Gd²⁸⁺ with a weaker or stronger exclusion principle

Gd²⁸⁺ (krypton-like gadolinium) has 36 electrons and a fixed nucleus, with H = Σᵢ(−½∇ᵢ² − 64/rᵢ) + W (continuum, nonrelativistic, atomic units), where W sums 1/rᵢⱼ over 630 pairs. Suppose that the electrons were fermions with g spin states: g = 2 is the real case, and g = 36 has the same lowest energy as bosons. Bound the lowest energy E(g) for g = 1, 2, 3, 8, 12 and 36.

Bounds on energies and on their ratios are rounded outwards (lower ones down, upper ones up). Gaps and percentages come from the printed numbers.

Without W, shell n holds gn² particles at −2048/n²:

g | shell populations | Σ 1/(2n²) | E(g) ≥
1 | 1, 4, 9, 16, 6 | 53/25 | −8684
2 | 2, 8, 18, 8 | 13/4 | −13312
3 | 3, 12, 21 | 25/6 | −17067
8 | 8, 28 | 15/2 | −30720
12 | 12, 24 | 9 | −36864
36 | 36 | 18 | −73728

Smearing the 36 electrons to Gaussians of width s lowers their repulsion, and their difference from a screening charge (charges q shaped like exp(−r²/a²)) has a positive Coulomb energy. Dropping that square gives Onsager's inequality W ≥ Σᵢu(rᵢ) − D, with u(r) = maxₛ[Σq erf(r/√(a² + s²))/r − 1/(√(2π)s)] and D = ΣΣqq′/√(π(a² + a′²)). That leaves independent electrons, whose lowest levels we add up. This holds for every g, with g(2l + 1) places in each level of −½∇² − 64/r + u.

For g = 1, (q, a) = (1.9, 0.038), (6.2, 0.11), (16, 0.29), (11.8, 0.62) gives D ≤ 1694.55 and, per electron, the lower bounds 1s −1876.93, 2s −371.08, 2p³ −364.69, 3s −122.14, 3p³ −118.50, 3d⁵ −111.30, 4s −52.26, 4p³ −50.33, 4d⁵ −46.58, 4f⁷ −41.32, 5s −27.91, 5p³ −26.93, 5d² −25.07, so E(1) ≥ −5260.45 − 1694.55 ≥ −6955. Hartree–Fock for 1s 2s 2p³ 3s 3p³ 3d⁵ 4s 4p³ 4d⁵ 4f⁷ 5s 5p³ 5d² gives E(1) ≤ −6866.

For g = 2, (q, a) = (1.7, 0.023), (5.9, 0.065), (17.2, 0.18), (11.1, 0.44) gives D ≤ 2643.11 (the unrounded sum of self-energies near 50.1, 214, 656, 112 and cross terms near 164, 182, 48.3, 598, 166, 453) and, per electron, the lower bounds 1s² −1787.18, 2s² −319.58, 2p⁶ −307.21, 3s² −99.14, 3p⁶ −93.51, 3d¹⁰ −82.92, 4s² −43.95, 4p⁶ −41.56, so E(2) ≥ −7982.58 − 2643.11 ≥ −10626. Hartree–Fock for [Ar] 3d¹⁰ 4s² 4p⁶ gives E(2) ≤ −10437.

For g = 3, (q, a) = (2.3, 0.02), (8.6, 0.064), (12.6, 0.17), (12.4, 0.27) gives D ≤ 3468.40 and, per electron, the lower bounds 1s³ −1718.96, 2s³ −286.70, 2p⁹ −269.83, 3s³ −86.41, 3p⁹ −79.84, 3d⁹ −68.08, so E(3) ≥ −10035.96 − 3468.40 ≥ −13505. Hartree–Fock for 1s³ 2s³ 2p⁹ 3s³ 3p⁹ 3d⁹ gives E(3) ≤ −13229.

For g = 8, (q, a) = (2.1, 0.012), (5.2, 0.025), (16.3, 0.078), (12.3, 0.13) gives D ≤ 6763.38 and, per electron, the lower bounds 1s⁸ −1488.71, 2s⁸ −203.72, 2p²⁰ −174.19, so E(8) ≥ −17023.24 − 6763.38 ≥ −23787. Hartree–Fock for 1s⁸ 2s⁸ 2p²⁰ gives E(8) ≤ −23148.

For g = 12, (q, a) = (3.3, 0.012), (7.1, 0.024), (11.8, 0.075), (13.7, 0.13) gives D ≤ 7717.34 and, per electron, the lower bounds 1s¹² −1410.83, 2s¹² −197.49, 2p¹² −167.03, so E(12) ≥ −21304.20 − 7717.34 ≥ −29022. Hartree–Fock for 1s¹² 2s¹² 2p¹² gives E(12) ≤ −28222.

For g = 36, (q, a) = (4.4, 0.0099), (19.2, 0.021), (12.4, 0.042) gives D ≤ 20497.48 (the unrounded sum of self-energies near 780, 7003, 1461 and cross terms near 4106, 1427, 5721) and, per electron, the lower bounds 1s³⁶ −905.69, so E(36) ≥ −32604.84 − 20497.48 ≥ −53103. Hartree–Fock for 1s³⁶ gives E(36) ≤ −50992. By hand, 36 copies of exp(−ζr) with ζ = 64 − 5 × 35/16 = 53.0625 give −36ζ²/2 ≤ −50681.

Each gap, split by evaluating the steps in the determinant, against its exchange and self-interaction energy X (uncertified):

g | gap | gap/upper bound's size | smearing loss | dropped square | the rest | X | gap/X
1 | 89 | 1.3% | 33 | 55 | 1 | 160 | 0.56
2 | 189 | 1.8% | 83 | 104 | 2 | 201 | 0.94
3 | 276 | 2.1% | 125 | 149 | 2 | 233 | 1.2
8 | 639 | 2.8% | 284 | 350 | 5 | 331 | 1.9
12 | 800 | 2.8% | 349 | 443 | 8 | 359 | 2.2
36 | 2111 | 4.1% | 852 | 1239 | 20 | 579 | 3.6

Thomas–Fermi theory would make E proportional to g^(2/3), which ratios of the bounds can test.

g | (g/2)^(2/3) | E(g)/E(2), certified | that scaling is
1 | 0.630 | 0.646 to 0.667 | too small
3 | 1.310 | 1.244 to 1.294 | too large
8 | 2.520 | 2.178 to 2.280 | too large
12 | 3.302 | 2.655 to 2.781 | too large
36 | 6.868 | 4.798 to 5.088 | too large

So the exclusion principle costs Gd²⁸⁺ between 40366 and 42666 hartree.